Casimir bounds for a Heisenberg magnet on a graph of twelve sites and 16 bonds

Site i has spin sᵢ and spin vector Sᵢ (ħ = 1). Enclose the lowest eigenvalue E₀ of
  (a) H = S₁·S₂ + 4S₁·S₃ + 4S₂·S₄ + S₃·S₄ + 4S₃·S₅ + S₃·S₆ + 4S₄·S₇ + S₄·S₈ + S₅·S₉ + S₆·S₈ + 4S₆·S₉ + 4S₆·S₁₀ + S₇·S₁₁ + 4S₈·S₁₁ + 4S₈·S₁₂ + S₁₀·S₁₂, with all spins 1/2
  (b) H = S₁·S₂ + S₁·S₃ + S₂·S₄ + S₃·S₄ + S₃·S₅ + S₃·S₆ + S₄·S₇ + S₄·S₈ + S₅·S₉ + S₆·S₈ + S₆·S₉ + S₆·S₁₀ + S₇·S₁₁ + S₈·S₁₁ + S₈·S₁₂ + S₁₀·S₁₂, with spin 1 on sites 1, 2, 5, 7, 9, 10, 11 and 12; 1/2 on sites 3, 4, 6 and 8
  (c) H = S₁·S₂ + S₁·S₃ + S₂·S₄ + S₃·S₄ + S₃·S₅ + S₃·S₆ + S₄·S₇ + S₄·S₈ + S₅·S₉ + S₆·S₈ + S₆·S₉ + S₆·S₁₀ + S₇·S₁₁ + S₈·S₁₁ + S₈·S₁₂ + S₁₀·S₁₂, with all spins 3/2

Bounds are rounded outwards (lower ones down, upper ones up). Percentages come from the rounded numbers as printed.

(a) Giving each term its own lowest eigenvalue, E₀ ≥ −30. Larger blocks can do better, and the addition of angular momenta solves some of them.

If the spins of two groups of sites add up to p ≥ q, the scalar product of their spin vectors is at least −q(p + 1). Allowing stars (a site with some of its neighbours), write H as the sum of the left sides in
  S₂·(S₁ + S₄) ≥ −(1/2)·2 = −1
  4S₃·(S₁ + S₅) ≥ −4·(1/2)·2 = −4
  2S₄·(S₂ + S₇) ≥ −2·(1/2)·2 = −2
  S₄·(S₂ + S₃ + S₇ + S₈) ≥ −(1/2)·3 = −3/2
  2S₆·(S₉ + S₁₀) ≥ −2
  S₆·(S₃ + S₈ + S₉ + S₁₀) ≥ −3/2
  S₇·(S₄ + S₁₁) ≥ −1
  4S₈·(S₁₁ + S₁₂) ≥ −4
  S₉·(S₅ + S₆) ≥ −1
  S₁₀·(S₆ + S₁₂) ≥ −1
The shared terms add up: 1 + 2 + 1 = 4 for S₂·S₄; 2 + 1 + 1 = 4 for S₄·S₇, S₆·S₉, S₆·S₁₀. So E₀ ≥ −19. Allowing bipartite blocks (two groups with every bond between them) gains nothing.

For an upper bound, take the state with
  S₁ + S₅ (spin 1) and S₃ coupled to spin 1/2 up, with scalar product −1 and ⟨S₁ᶻ⟩ = ⟨S₅ᶻ⟩ = 1/3, ⟨S₃ᶻ⟩ = −1/6
  S₁₁ + S₁₂ (spin 1) and S₈ coupled to spin 1/2 up, with scalar product −1 and ⟨S₈ᶻ⟩ = −1/6, ⟨S₁₁ᶻ⟩ = ⟨S₁₂ᶻ⟩ = 1/3
  S₂ + S₇ (spin 1) and S₄ coupled to spin 1/2 down, with scalar product −1 and ⟨S₂ᶻ⟩ = ⟨S₇ᶻ⟩ = −1/3, ⟨S₄ᶻ⟩ = 1/6
  S₆ and S₉ + S₁₀ (spin 1) coupled to spin 1/2 down, with scalar product −1 and ⟨S₆ᶻ⟩ = 1/6, ⟨S₉ᶻ⟩ = ⟨S₁₀ᶻ⟩ = −1/3
In a group of sites at its largest spin p, Sᵢ acts as sᵢ/p times the group's spin, and an inner bond gives sᵢsⱼ. The moments follow from a rule: if spins p and q are coupled to total spin S with Sᶻ = S, the first has the mean z component [S(S+1) + p(p+1) − q(q+1)]/(2S + 2). A bond between separate factors of the state gives ⟨Sᵢᶻ⟩⟨Sⱼᶻ⟩. This gives ⟨H⟩ = (1/3)·(−1/3) + 4·(−1/2) + 4·(−1/2) + (−1/6)·(1/6) + 4·(−1/2) + (−1/6)·(1/6) + 4·(−1/2) + (1/6)·(−1/6) + (1/3)·(−1/3) + (1/6)·(−1/6) + 4·(−1/2) + 4·(−1/2) + (−1/3)·(1/3) + 4·(−1/2) + 4·(−1/2) + (−1/3)·(1/3) = −149/9 ≤ −16.5555.

Hence −19 ≤ E₀ ≤ −16.5555, a gap of 15% of the trial energy's depth below the spectrum's mean (at 0). Numerically (uncertified) E₀ ≈ −17.4247, so the lower bound has 64% of the slack.

(b) Term by term, E₀ ≥ −19.

Allowing stars, write H as the sum of the left sides in
  S₂·(S₁ + S₄) ≥ −1·(5/2) = −5/2
  S₃·(S₁ + S₄ + S₅ + S₆) ≥ −(1/2)·4 = −2
  S₇·(S₄ + S₁₁) ≥ −5/2
  S₈·(S₄ + S₆ + S₁₁ + S₁₂) ≥ −2
  S₉·(S₅ + S₆) ≥ −5/2
  S₁₀·(S₆ + S₁₂) ≥ −5/2
So E₀ ≥ −14. Allowing bipartite blocks gains nothing.

For an upper bound, take the state with
  S₃ + S₉ (spin 3/2) and S₅ + S₆ (spin 3/2) coupled to spin 0, with scalar product −15/4
  S₇ + S₈ (spin 3/2) and S₄ + S₁₁ (spin 3/2) coupled to spin 0, with scalar product −15/4
  the singlets S₁·S₂ = S₁₀·S₁₂ = −2
This gives ⟨H⟩ = −2 − 5/6 − 5/12 − 5/6 − 5/12 − 5/3 − 5/6 − 5/3 − 5/6 − 2 = −23/2 = −11.5.

Hence −14 ≤ E₀ ≤ −11.5, a gap of 22% of the trial energy's depth below the spectrum's mean (at 0).

(c) Term by term, E₀ ≥ −60.

Allowing stars, write H as the sum of the left sides in
  S₂·(S₁ + S₄) ≥ −(3/2)·4 = −6
  S₃·(S₁ + S₄ + S₅ + S₆) ≥ −(3/2)·7 = −21/2
  S₇·(S₄ + S₁₁) ≥ −6
  S₈·(S₄ + S₆ + S₁₁ + S₁₂) ≥ −21/2
  S₉·(S₅ + S₆) ≥ −6
  S₁₀·(S₆ + S₁₂) ≥ −6
So E₀ ≥ −45. Allowing bipartite blocks gains nothing.

For an upper bound, take the state with
  S₁ᶻ = S₁₁ᶻ = S₁₂ᶻ = S₄ᶻ = S₅ᶻ = S₆ᶻ = 3/2, S₁₀ᶻ = S₂ᶻ = S₃ᶻ = S₇ᶻ = S₈ᶻ = S₉ᶻ = −3/2
This gives ⟨H⟩ = (3/2)·(−3/2) + (3/2)·(−3/2) + (−3/2)·(3/2) + (−3/2)·(3/2) + (−3/2)·(3/2) + (−3/2)·(3/2) + (3/2)·(−3/2) + (3/2)·(−3/2) + (3/2)·(−3/2) + (3/2)·(−3/2) + (3/2)·(−3/2) + (3/2)·(−3/2) + (−3/2)·(3/2) + (−3/2)·(3/2) + (−3/2)·(3/2) + (−3/2)·(3/2) = −36.

Hence −45 ≤ E₀ ≤ −36, a gap of 25% of the trial energy's depth below the spectrum's mean (at 0).